Bounds from closed walks for the attractive Hubbard model on a two-dimensional net with four-rings, 8-rings and four sites per cell at n = 1

Spin-½ electrons move on an infinite two-dimensional lattice with sites A, B, C and D in each cell. Each cell's bonds, with the far end's cell offset in brackets, are of three types:
  α: A–B, B–C
  β: A–D, C–D
  γ: B–C(1,0), A–B(0,1)
Coordination numbers are 3 for A and C, 4 for B, and 2 for D.

  H = −Σ_bonds t T_ij + Σ_sites U d_i,

with T_ij = Σ_σ (c†_iσ c_jσ + h.c.), n_i = n_i↑ + n_i↓ and d_i = n_i↑ n_i↓. Here t = 1 and U = −4. There is n = 1 electron per site, and e is the ground-state energy per site. What do closed walks prove about e and ⟨d⟩?

Bounds are rounded outwards (lower ones down, upper ones up). Gaps come from the printed bounds, as does the percentage after “at least”, which is rounded down.

The Langer–Mattis bound. The lattice is bipartite, with A and C on one side and B and D on the other, so averaging over particle–hole conjugation makes every ⟨n_iσ⟩ = ½. Then b_iσ = (2n_i,−σ − 1)c_iσ has {b, b†} = 1 and ⟨{c, b†}⟩ = 0, so c and b obey Pauli's principle as two orbitals would. Since d = (c†b + b†c)/4 + n_σ/2, H is quadratic in them apart from U/4 per site, and a level ε of the hopping matrix gives the block [[ε, −0.5], [−0.5, 0]] for each spin. Filling the negative levels gives
  e ≥ −1 − avg √(ε² + 1),
where avg is the mean over that matrix's spectrum. The Fermi sea in a staggered potential ±Δ, averaged over its sign, has ⟨d_i⟩ = ¼ + m_i², m_i being its staggered shift of ⟨n_i↑⟩. With |U|m² ≥ 2Δm − Δ²/|U|,
  e ≤ −1 + Δ²/4 − avg √(ε² + Δ²).

At wave vector k the levels solve ε⁴ − (6 + 2 cos k₁ + 2 cos k₂)ε² + 2 − 2 cos(k₁ + k₂) = 0. Let w count the walks of j steps to each site. Then Σw², averaged over the start, is M_2j = avg ε^2j.
  From A (and likewise C), by j:
    1: 1 on B, D, B(0,1). Σw² = 3.
    2: 3 on A; 2 on C; 1 on A(0,−1), A(0,1), C(0,1), C(1,0), C(1,1). Σw² = 18.
    3: 7 on B; 6 on B(0,1); 5 on D; 2 on B(−1,0), D(0,1); 1 on B(−1,1), B(0,−1), D(0,−1), B(0,2), B(1,0), D(1,0), B(1,1), D(1,1). Σw² = 126.
    4: 18 on A; 14 on C; 9 on 4 sites; 8 on C(1,1); 3 on A(−1,0), A(1,0); 2 on 4 sites; 1 on 10 sites. Σw² = 952.
    5: 50 on B; 44 on B(0,1); 32 on D; 21 on B(−1,0); 18 on D(0,1); 14 on 3 sites; 13 on B(0,−1); 12 on B(0,2), D(1,0); 11 on D(0,−1); 10 on D(1,1); 5 on D(−1,0); 4 on B(−1,−1); 3 on B(1,2); 2 on 7 sites; 1 on 9 sites. Σw² = 7578.
  From B, by j:
    1: 1 on A(0,−1), A, C, C(1,0). Σw² = 4.
    2: 4 on B; 2 on D; 1 on B(−1,0), B(0,−1), D(0,−1), B(0,1), B(1,0), D(1,0). Σw² = 26.
    3: 7 on A, C; 6 on A(0,−1), C(1,0); 2 on C(0,−1), A(1,0); 1 on A(−1,−1), A(−1,0), C(−1,0), A(0,−2), A(0,1), C(0,1), A(1,−1), C(1,−1), C(1,1), C(2,0). Σw² = 188.
    4: 26 on B; 14 on D; 10 on 4 sites; 8 on D(0,−1), D(1,0); 3 on B(−1,−1), B(1,1); 2 on 5 sites; 1 on 8 sites. Σw² = 1446.
    5: 50 on A, C; 44 on A(0,−1), C(1,0); 21 on C(0,−1), A(1,0); 14 on 6 sites; 13 on C(−1,0), A(0,1); 12 on A(0,−2), C(2,0); 4 on C(−1,−1), A(1,1); 3 on A(−1,−2), C(2,1); 2 on 6 sites; 1 on 10 sites. Σw² = 11640.
  From D, by j:
    1: 1 on A, C. Σw² = 2.
    2: 2 on B, D; 1 on B(−1,0), B(0,1). Σw² = 10.
    3: 5 on A, C; 2 on A(0,−1), C(1,0); 1 on A(−1,−1), A(−1,0), C(−1,0), A(0,1), C(0,1), C(1,1). Σw² = 64.
    4: 14 on B; 10 on D; 8 on B(−1,0), B(0,1); 2 on D(−1,0), B(−1,1), B(0,−1), D(0,−1), D(0,1), B(1,0), D(1,0); 1 on B(−2,0), B(−1,−1), D(−1,−1), B(0,2), B(1,1), D(1,1). Σw² = 458.
    5: 32 on A, C; 18 on A(0,−1), C(1,0); 12 on A(−1,0), C(0,1); 11 on C(−1,0), A(0,1); 10 on A(−1,−1), C(1,1); 5 on C(0,−1), A(1,0); 2 on 8 sites; 1 on 8 sites. Σw² = 3516.
Carried on to j = 6, this gives M_2 = (2 × 3 + 4 + 2)/4 = 3, M_4 = (2 × 18 + 26 + 10)/4 = 18, M_6 = (2 × 126 + 188 + 64)/4 = 126, M_8 = (2 × 952 + 1446 + 458)/4 = 952, M_10 = 7578 and M_12 = 62676.

In x = ε², the square root has negative even derivatives and positive odd ones. So Gauss's quadrature overestimates its mean, and Radau's, with an extra node at x = 0, underestimates it.
  One Gauss node, at M_2: e ≥ −1 − √(3 + 1) ≥ −3.0000.
  One Radau node, at M_4/M_2 = 6 with weight M_2²/M_4 = 0.5, and Δ = 1.5: −1 + 0.5625 − (0.5) × 1.5 − (0.5)√(6 + 2.25) gives e ≤ −2.6236.
More nodes are zeros of the orthogonal polynomials P_(j+1) = εP_j − a_j P_(j−1), with a_j = 3, 3, 2, 26/9, 683/234, 32483/17758. Each sum is of weight × square root, and its bound is certified from unrounded values.
  Gauss, to M_6: x² − 8x + 6 = 0 at 0.83772 and 7.16228; 0.65811 × 1.35563 + 0.34189 × 2.85697 ≈ 1.86892, so e ≥ −2.8690.
  Radau, to M_8, Δ = 1.48: 9x² − 98x + 210 = 0 at 2.93274 and 7.95615; 0.37143 × 1.48000 + 0.39834 × 2.26344 + 0.23023 × 3.18536 ≈ 2.18470, so e ≤ −2.6371.
  Gauss, to M_10: 234x³ − 3231x² + 10924x − 4098 = 0 at 0.42752, 4.74232 and 8.63785; 0.53133 × 1.19479 + 0.32741 × 2.39631 + 0.14126 × 3.10449 ≈ 1.85794, so e ≥ −2.8580.
  Radau, to M_12, Δ = 1.47: 2049x³ − 32040x² + 136467x − 123338 = 0 at 1.23215, 5.46420 and 8.94054; 0.26337 × 1.47000 + 0.33022 × 1.84202 + 0.29929 × 2.76136 + 0.10712 × 3.33188 ≈ 2.17878, so e ≤ −2.6385.
Walks of 16 steps give −2.8568 ≤ e ≤ −2.6387, and of 24 or 32 steps give −2.8564 ≤ e ≤ −2.6387, in <0.1 s. By Radau's rule the lower formula is at most −2.8563.

Anderson's bound instead spreads one cell of H − μN over equivalent terms of an operator h on the sites A00 A01 B01 C01 D01 C11, numbered from 1, and takes its lowest level over all particle numbers. Sites are named by position, so B10 is site B of cell (1,0). The best weights, at μ = −2, round to
  h = −2(T_23 + T_34)/2 − 2(T_25 + T_45)/2 − 2(T_13 + T_36)/2 − 3.07(d_1 + d_6)/2 − 4.93(d_2 + d_4)/2 − 4 d_3 − 4 d_5 + 1.53(n_1 + n_6)/2 + 2.47(n_2 + n_4)/2 + 2 n_3 + 2 n_5.
With 0, 1, 2, … electrons the lowest levels are about 0.00, −0.80, −2.69, −2.62, −3.636, −3.18, −3.637, −3.17, −3.636, −2.62, −2.69, −0.80, 0.00. The proved minimum gives e ≥ [−3.6366 − 2 × 4]/4 ≥ −2.9092. A separate certificate, not shown, has less rounded coefficients, and its own minimum over all particle numbers gives −2.9091.
Below, U varies, and the best bounds' gap is relative to U/2 minus the upper bound.
U | Langer–Mattis | cluster | upper bound | gap
−1 | −1.7383 | −1.8746 | −1.6898 | 4.1%
−2 | −2.0814 | −2.1938 | −1.9589 | 13%
−4 | −2.8564 | −2.9091 | −2.6387 | 34%
−8 | −4.5882 | −4.5743 | −4.3582 | 60%
−16 | −8.3459 | −8.3110 | −8.1853 | 68%
The cluster is better at U = −8 and −16. At large |U| the two formulas tend to U/2 − 6/|U| and U/2 − 3/|U|.

At U = −4, a matrix-product state of bond dimension 120 on independent strips improves the upper bound to −2.6673, so at least 13% of the gap between the two 32-step bounds lies on the upper side. Thus −2.8564 ≤ e ≤ −2.6673. The lower bound comes from walks of 32 steps, by a separate certificate that is not shown. Since e is concave in U with slope ⟨d⟩, the chord to U = −1 gives ⟨d⟩ ≥ (−1.7383 + 2.6673)/3 ≥ 0.309, and that to U = −16 gives ⟨d⟩ ≤ (−2.6673 + 8.3110)/12 ≤ 0.471. Uncertified, the lower formula's slope is 0.408, and the best trial state has 0.398.